Weighted clusters for the spin-1/2 J–Q model on the frustrated bilayer square lattice, J = (1, 0.4, 1), Q = 2

Spins 1/2 sit on the infinite frustrated bilayer square lattice. Its 2D cell has two sites (A1, A2), and A1(1,0) is A1 shifted by (1,0) cells. Each cell's nine bonds form three symmetry classes:
class 1, J₁ = 1: A1–A1(1,0), A1–A1(0,1), A2–A2(1,0), A2–A2(0,1) (in a layer, making separate nets)
class 2, J₂ = 0.4: A1–A2 (rungs, making dimers)
class 3, J₃ = 1: A1–A2(1,0), A1–A2(−1,0), A1–A2(0,1), A1–A2(0,−1) (diagonals between the layers, making separate nets)
H = Σ J Sᵢ·Sⱼ − Q Σ R counts each bond once, with Q = 2 and ħ = 1. Each cell has a term R on the rings A1–A1(0,1)–A2(−1,1)–A2(−1,0), A1–A1(0,1)–A2(1,1)–A2(1,0), A1–A1(1,0)–A2(1,−1)–A2(0,−1) and A1–A1(1,0)–A2(1,1)–A2(0,1). On a ring 1–2–3–4, R = Π₁₂Π₃₄ + Π₁₄Π₂₃, with the singlet projector Πᵢⱼ = 1/4 − Sᵢ·Sⱼ. Bound the ground-state energy per site, e.

Bounds are rounded outwards (lower ones down, upper ones up). Gaps and percentages come from the printed numbers.

Let c₁, c₂, c₃ be the means of ⟨S·S⟩ over each class and r that of ⟨R⟩ over the rings. Then e = 2c₁ + 0.2 c₂ + 2c₃ − 4r. One bond has S·S = −3/4, 1/4 at total spin 0, 1, with levels −0.75, 0.25 in classes 1 and 3; −0.3, 0.1 in class 2. R lies between 0 and 3/2. Term by term, e ≥ −4 × 0.75 − (1/2) × 0.3 − 2 × 3 = −9.1500.

Any state bounds e from above. These repeat a unit along the given cell vectors, perhaps with commuting or disjoint gates on top, so that interval arithmetic can evaluate them on the infinite lattice.
optimized unit | repeated by | e ≤
four unentangled spins | (1,1) (1,−1) | −2.95 + 10⁻⁶
one 16-site cluster | (2,2) (2,−2) | −3.3035
one 16-site cluster joined by four 4-site gates | (2,2) (2,−2) | −3.4297

For Anderson's cluster bound, spread one cell's total couplings, 4 for c₁, 0.4 for c₂, 4 for c₃ and −8 for r, over the matching terms in a cluster, to make an operator W. Averaged over its symmetry copies, ⟨W⟩ = 2e in the ground state, so e ≥ λ/2 for its lowest eigenvalue λ. The weights can be tuned, and other terms added with weights that cancel over equivalent places, since neither changes that average. These are six of 43 clusters tried with tuned weights, each the best trade-off of bound and simplicity in its size range, except IV, picked as a weaker contrast:
I, a square with two of its 20 neighbours: A1, A1(1,0), A1(1,1), A2(0,1), A2, A2(1,1)
II, a class-1 square with five of its 20 neighbours: A1, A1(1,0), A1(1,1), A1(0,1), A2(0,1), A2, A2(1,1), A1(−1,1), A1(0,2)
III, a square with seven of its 20 neighbours: A1, A1(1,0), A1(1,1), A2(0,1), A1(0,1), A2, A2(1,1), A1(−1,1), A1(0,2), A2(−1,1), A2(0,2)
IV, a tetrahedron with eight of its twelve neighbours: A1, A2, A1(1,0), A2(1,0), A1(0,1), A1(0,−1), A2(0,1), A2(0,−1), A1(1,1), A1(1,−1), A2(1,1), A2(1,−1)
V, A1 with eight of its nine neighbours and four further sites: A1, A1(1,0), A1(−1,0), A1(0,1), A1(0,−1), A2(1,0), A2(−1,0), A2(0,1), A2(0,−1), A2(1,1), A2(1,−1), A2(−1,1), A2(−1,−1)
VI, a class-1 square with eleven of its 20 neighbours and one further site: A1, A1(1,0), A1(1,1), A1(0,1), A2(0,1), A2, A2(1,1), A1(−1,0), A1(1,2), A1(−1,1), A1(0,2), A2(−1,0), A2(1,2), A2(−1,1), A2(0,2), A1(−1,2)

The table has certified lower bounds on e, with the number of free weights in brackets. The gap is from a row's best bound to the best trial state's energy, relative to 2.9297, that state's depth below the infinite-temperature energy −0.5.
cluster | sites | bonds by class | equal weights | tuned weights | added pair terms | added four-site terms | gap | seconds
I | 6 | 4+2+4 | −5.2763 | none free | −5.2762 (1) | none free | 63% | <0.1
II | 9 | 8+3+8 | −5.1028 | −4.6370 (7) | −4.5036 (13) | −4.3637 (93) | 32% | 2
III | 11 | 10+5+10 | −4.9991 | −4.1177 (10) | −4.0715 (22) | not run | 22% | 1
IV | 12 | 14+6+14 | −4.6145 | −4.2401 (6) | none free | −4.1803 (46) | 26% | 2
V | 13 | 12+4+12 | −4.3042 | −3.8750 (2) | −3.8541 (6) | −3.8477 (42) | 14% | 25
VI | 16 | 20+7+20 | −4.2233 | −3.8614 (12) | −3.8413 (31) | not run | 14% | 54
On VI, tuned weights close 46% of the gap from −4.2233 and added pair terms 2.5%. The 11 sites of III beat the 12 of IV by 0.1088.

Number the sites of V from 1 to 13. Each row's terms share its weight evenly.
for | terms | equal weight | mean in a ground state of that W | tuned weight
c₁ | 1–2, 1–3, 1–4, 1–5 | 4/3 | −0.281 | 8.6
c₁ | 6–10, 6–11, 7–12, 7–13, 8–10, 8–12, 9–11, 9–13 | 8/3 | −0.357 | −4.6
c₂ | 2–6, 3–7, 4–8, 5–9 | 0.4 | 0.234 | 0.4
c₃ | 1–6, 1–7, 1–8, 1–9 | 4/3 | −0.281 | 8.6
c₃ | 2–10, 2–11, 3–12, 3–13, 4–10, 4–12, 5–11, 5–13 | 8/3 | −0.357 | −4.6
r | 1–2–10–8, 1–2–11–9, 1–4–10–6, 1–4–12–7, 3–1–8–12, 3–1–9–13, 5–1–6–11, 5–1–7–13 | −8 | 0.756 | −8
Equal weights let c₃ be −0.357 on 2–10 but −0.281 on the equivalent 1–6. Tuning gives these two terms the weights −0.58 and 2.2, and both means become −0.304 in a mixture of the tuned W's lowest states. For total Sᶻ = 1/2, 3/2, 5/2, 7/2, 9/2, W's lowest levels are −7.7516, −7.7516, −7.7416, −7.7319, −7.6437, and no other sector goes below the least of them. With these rounded weights, interval Cholesky factorization proves W ≥ −7.7517, so e ≥ −3.8759. The table's −3.8750 comes from a separate certificate, with the weights tuned to seven decimals.

That optimum still tells apart operators that the lattice makes equivalent. Added terms equalize the set below, the best of up to four tried, using one of the four further free weights.
added terms | mean beforehand | weight
S·S on 1–10, 1–11, 1–12, 1–13 | 0.225 | −5.45
S·S on 2–8, 2–9, 3–8, 3–9, 4–6, 4–7, 5–6, 5–7 | 0.246 | 5.45
The six earlier weights are now 9.42, −5.42, 0.4, 9.42, −5.42, −8. With this rounding, W ≥ −7.7086, so e ≥ −3.8543, a gain of 0.0216. The table's −3.8541 comes from a separate certificate, with all six free weights tuned to seven decimals.

The best lower bound is the table's entry for VI with added pair terms, whose certificate isn't printed. So −3.8413 ≤ e ≤ −3.4297, which is 0.4797 to 0.8913 below the unentangled state's −2.95. Diagonalizing 20 sites with periods (3,−1) (1,3) gives an uncertified −3.7604.
uncertified mean | optimum of cluster VI | best trial state | difference × coefficient in e
c₁ | −0.3059 | −0.2814 | 0.0490
c₂ | 0.2417 | 0.2470 | 0.0011
c₃ | −0.3059 | −0.2814 | 0.0490
r | 0.6665 | 0.5884 | 0.3124
The last column adds up to 0.4115, which differs from cluster VI's gap of 0.4116 owing to rounding.

Retuning cluster V, without added terms, at other values of Q gives these bounds, beside its uncertified means:
Q | e ≥ | c₁ | c₂ | c₃ | r
0.5 | −1.8559 | −0.31 | 0.25 | −0.31 | 0.66
1 | −2.5247 | −0.31 | 0.25 | −0.31 | 0.67
1.5 | −3.1986 | −0.31 | 0.24 | −0.31 | 0.68
2.5 | −4.5528 | −0.30 | 0.24 | −0.30 | 0.68
3 | −5.2317 | −0.30 | 0.24 | −0.30 | 0.68
4 | −6.5910 | −0.30 | 0.24 | −0.30 | 0.68
Used as a trial state at another Q, the original ground state has energy e + (−2r)(Q − 2), which can't be below that row's bound. Since e ≤ −3.4297, Q = 4 gives r ≤ (−6.5910 + 3.4297)/(−4) ≤ 0.791 and Q = 0.5 gives r ≥ (−1.8559 + 3.4297)/3 ≥ 0.524.